Critical couplings of the finite-range well (1 − r⁴)² in four dimensions, from Birman–Schwinger traces

In the continuum in four dimensions, H = −∇² − g v(r) (ħ = 1, mass ½), with v(r) = (1 − r⁴)² for r < 1 and v = 0 beyond. Bound states with ℓ = 0 appear at couplings g₁ < g₂ < …. Bound the first two from the sums Tₙ = Σⱼ gⱼ⁻ⁿ, then repeat for ℓ = 1 and for ℓ = 2.

Bounds are rounded outwards (lower ones down, upper ones up). Percentages come from the printed numbers.

At zero energy the radial function is f, with f″ + 3f′/r = −g v f and f(0) = 1. It joins 1/r² at r = 1 when the Jost function D(g) = f(1) + f′(1)/2 vanishes. In f = Σ(−g)ⁿfₙ, with f₀ = 1, the step from v fₙ to fₙ₊₁ turns r^p into r^(p+2)/((p + 2)(p + 4)). With D = Σ(−g)ⁿdₙ, so that dₙ₊₁ = ∫₀¹ r v fₙ dr/2:

v f₀ = 1 − 2r⁴ + r⁸
f₁ = r²/8 − r⁶/24 + r¹⁰/120
d₁ = 1/4 − 1/6 + 1/20 = 2/15 ≈ 0.1333333
v f₁ = r²/8 − 7r⁶/24 + 13r¹⁰/60 − 7r¹⁴/120 + r¹⁸/120
f₂ = r⁴/192 − 7r⁸/1920 + 13r¹²/10080 − 7r¹⁶/34560 + r²⁰/52800
d₂ = 1/64 − 7/384 + 13/1440 − 7/3840 + 1/4800 = 277/57600 ≈ 0.004809028
d₃ ≈ 0.00007948313, d₄ ≈ 7.512539×10⁻⁷, d₅ ≈ 4.591854×10⁻⁹, d₆ ≈ 1.963043×10⁻¹¹

Decimals are shown rounded, and later steps use unrounded values. D is the determinant Π(1 − g/gⱼ) of a positive kernel, so T₁ = d₁, T₂ = d₁T₁ − 2d₂, and so on by Newton's identities:

T₂ = 4/225 − 277/28800 = 47/5760 ≈ 0.008159722
T₃ = 47/43200 − 277/432000 + 23819137/99891792000 = 106948/156080925 ≈ 0.0006852087
T₄ ≈ 0.000091361153 − 0.000039240331 + 0.000010597751 − 3.005016×10⁻⁶ ≈ 0.00005971356
T₅ ≈ 5.237973×10⁻⁶, T₆ ≈ 4.600592×10⁻⁷

Positivity means Tₙ^(−1/n) < g₁ < Tₙ₋₁/Tₙ. By Bonferroni's inequalities, the first zero of D cut off at order n is a lower bound for odd n and an upper one for even n. A validated node count gives 11.3816212 < g₁ < 11.3816213, and brackets give each printed bound's relative error, from the middle of that interval.

n | Tₙ^(−1/n) | Tₙ₋₁/Tₙ | zero at order n
1 | 7.5 (34%) | none | 7.5 (34%)
2 | 11.07 (2.7%) | 16.4 (44%) | none
3 | 11.342 (0.35%) | 11.91 (4.6%) | 11.16 (1.9%)
4 | 11.3757 (0.052%) | 11.475 (0.82%) | 11.399 (0.15%)
5 | 11.38065 (0.0085%) | 11.401 (0.17%) | 11.38080 (0.0072%)
6 | 11.38145 (0.0015%) | 11.3855 (0.034%) | 11.381651 (0.00026%)

Four traces also define a 2×2 Ritz problem, (T₁ − gT₂)(T₃ − gT₄) = (T₂ − gT₃)², or g² − 133.6721g + 1397.230 = 0. Its roots G₁ ≈ 11.43002 and G₂ ≈ 122.24 give g₁ ≤ 11.431, 1.9 times closer than T₃/T₄, and g₂ ≤ 122.3. Taking G₂⁻⁴ ≈ 4.48×10⁻⁹ out of T₄ raises that trace's bound from 11.37579 to g₁ ≥ 11.37600, which removes 3.6% of its error. Taking G₁⁻² ≈ 0.0076543 out of T₂ gives g₂ ≥ 44.4, which is 18% below the node count's g₂ ≈ 53.962.

For ℓ = 1, the divisor is (p + 2)(p + 6) and D = f(1) + f′(1)/4:
v f₀ = 1 − 2r⁴ + r⁸
f₁ = r²/12 − r⁶/30 + r¹⁰/140
d₁ = 1/8 − 1/12 + 1/40 = 1/15 ≈ 0.06666667
v f₁ = r²/12 − r⁶/5 + 11r¹⁰/70 − r¹⁴/21 + r¹⁸/140
f₂ = r⁴/384 − r⁸/480 + 11r¹²/13440 − r¹⁶/6720 + r²⁰/67200
d₂ = 1/192 − 1/160 + 11/3360 − 1/1344 + 1/11200 = 53/33600 ≈ 0.001577381
v f₂ = r⁴/384 − 7r⁸/960 + 17r¹²/2240 − 13r¹⁶/3360 + 19r²⁰/16800 − r²⁴/5600 + r²⁸/67200
f₃ = r⁶/23040 − r¹⁰/19200 + 17r¹⁴/564480 − 13r¹⁸/1330560 + 19r²²/9609600 − r²⁶/4368000 + r³⁰/68544000
d₃ = 58301/3027024000 ≈ 0.00001926017
d₄ ≈ 1.437859×10⁻⁷
T₂ = 1/225 − 53/16800 = 13/10080 ≈ 0.001289683
T₃ = 13/151200 − 53/504000 + 58301/1009008000 = 23369/605404800 ≈ 0.00003860062
T₄ ≈ 2.5733746×10⁻⁶ − 2.0343207×10⁻⁶ + 1.2840114×10⁻⁶ − 5.751436×10⁻⁷ ≈ 1.247922×10⁻⁶
Then g² − 279.7991g + 7621.259 = 0, so 29.92 ≤ g₁ ≤ 30.59 and, from T₂, 67.3 ≤ g₂ ≤ 250.

For ℓ = 2, the divisor is (p + 2)(p + 8) and D = f(1) + f′(1)/6:
v f₀ = 1 − 2r⁴ + r⁸
f₁ = r²/16 − r⁶/36 + r¹⁰/160
d₁ = 1/12 − 1/18 + 1/60 = 2/45 ≈ 0.04444444
v f₁ = r²/16 − 11r⁶/72 + 179r¹⁰/1440 − 29r¹⁴/720 + r¹⁸/160
f₂ = r⁴/640 − 11r⁸/8064 + 179r¹²/311040 − 29r¹⁶/253440 + r²⁰/83200
d₂ = 1/384 − 11/3456 + 179/103680 − 29/69120 + 1/19200 = 809/1036800 ≈ 0.0007802855
d₃ ≈ 7.531761×10⁻⁶, d₄ ≈ 4.634020×10⁻⁸
T₂ = 4/2025 − 809/518400 = 43/103680 ≈ 0.0004147377
T₃ = 43/2332800 − 809/23328000 + 1584472577/70124037984000 ≈ 6.348714×10⁻⁶
T₄ ≈ 2.8216505×10⁻⁷ − 3.2361378×10⁻⁷ + 3.3474495×10⁻⁷ − 1.8536079×10⁻⁷ ≈ 1.079354×10⁻⁷
Then g² − 485.3582g + 24706.09 = 0, so 55.17 ≤ g₁ ≤ 57.8 and, from T₃, 95 ≤ g₂ ≤ 428.

In these two cases node counts give g₁ ≈ 30.022 and 55.666, and g₂ ≈ 89.066 and 130.93, so g₂/g₁ goes from 4.74 to 2.97 and 2.35. Bargmann's 1/T₁ now falls short of g₁ by 50% and 60%, and T₂^(−1/2) by 7.2% and 12%. These intervals don't order the second ℓ = 0 level and the first ℓ = 2 level, which the node count puts at g ≈ 53.962 and 55.666.